Onsager's bound for 30 ions in an anisotropic harmonic trap

30 classical point ions move in three dimensions, each of charge q = 1. A pair at distance r has the energy qq′/r, and the trap gives each particle (x² + 2y² + 9z²)/2. Enclose the lowest energy E₀.

Bounds are rounded outwards (lower ones down, upper ones up), and the balanced spring constants down. Gaps come from the printed bounds.

Onsager's idea is to smear each charge over a ball of radius a. By Newton's theorem that can only lower the repulsions, and it adds the self-energy 3q²/(5a). The result is a charged fluid, whose energy is convex in its density, so it can't lie below the fluid's equilibrium.

The fluid. A uniform ellipsoid with charge Q = 30 cancels the trap if its semi-axes have the product 3Q/12 = 15/2 and its depolarizing factors are 1/12, 1/6 and 3/4. The semi-axes X, Y, Z = 4.33887, 2.64554, 0.65339 balance spring constants of 0.99999, 1.99999, 8.99995, just below the true ones, which keeps the bound valid. Its energy is 0.9Q² R_F(X², Y², Z²) = 810 × 0.407396 ≈ 329.99, with Carlson's elliptic integral.

Smearing also raises a particle's trap energy by (6/5)qa². The two costs are least at a³ = (1/4)q, when the ball has the fluid's density, and then total 0.9q²/a. So a = 0.63, and with the unrounded a each particle costs 1.42866. Subtracting 42.86 gives E₀ ≥ 287.13.

The best of 300 numerical descents gives 287.13 ≤ E₀ ≤ 288.39. Smearing adds 2.381 to each of its second moments Σqx², which the table compares with the fluid's.
axis | fluid's edge | farthest particle | fluid's moment | crystal's | smeared crystal's
x | 4.34 | 3.46 | 113.0 | 110.1 | 112.5
y | 2.65 | 1.95 | 41.99 | 39.60 | 41.98
z | 0.65 | 0.31 | 2.562 | 0.3320 | 2.713

Overlapping balls account for 10.5% of the gap (uncertified, from unrounded values): 65 pairs within 1.26, the closest at 0.95. The rest is the smeared crystal's energy above the fluid's. Relative to the correlation energy, 41.60, by which the crystal undercuts the 329.99 of the fluid, the gap is 3.0%. Other shapes, each at its best size, do no better:
smearing | lower bound | gap
hollow spheres | 284.99 | 8.2%
Gaussian clouds | 285.67 | 6.5%

By the virial theorem the trap holds a third of E₀, so in any ground state its energy is between 95.71 and 96.13.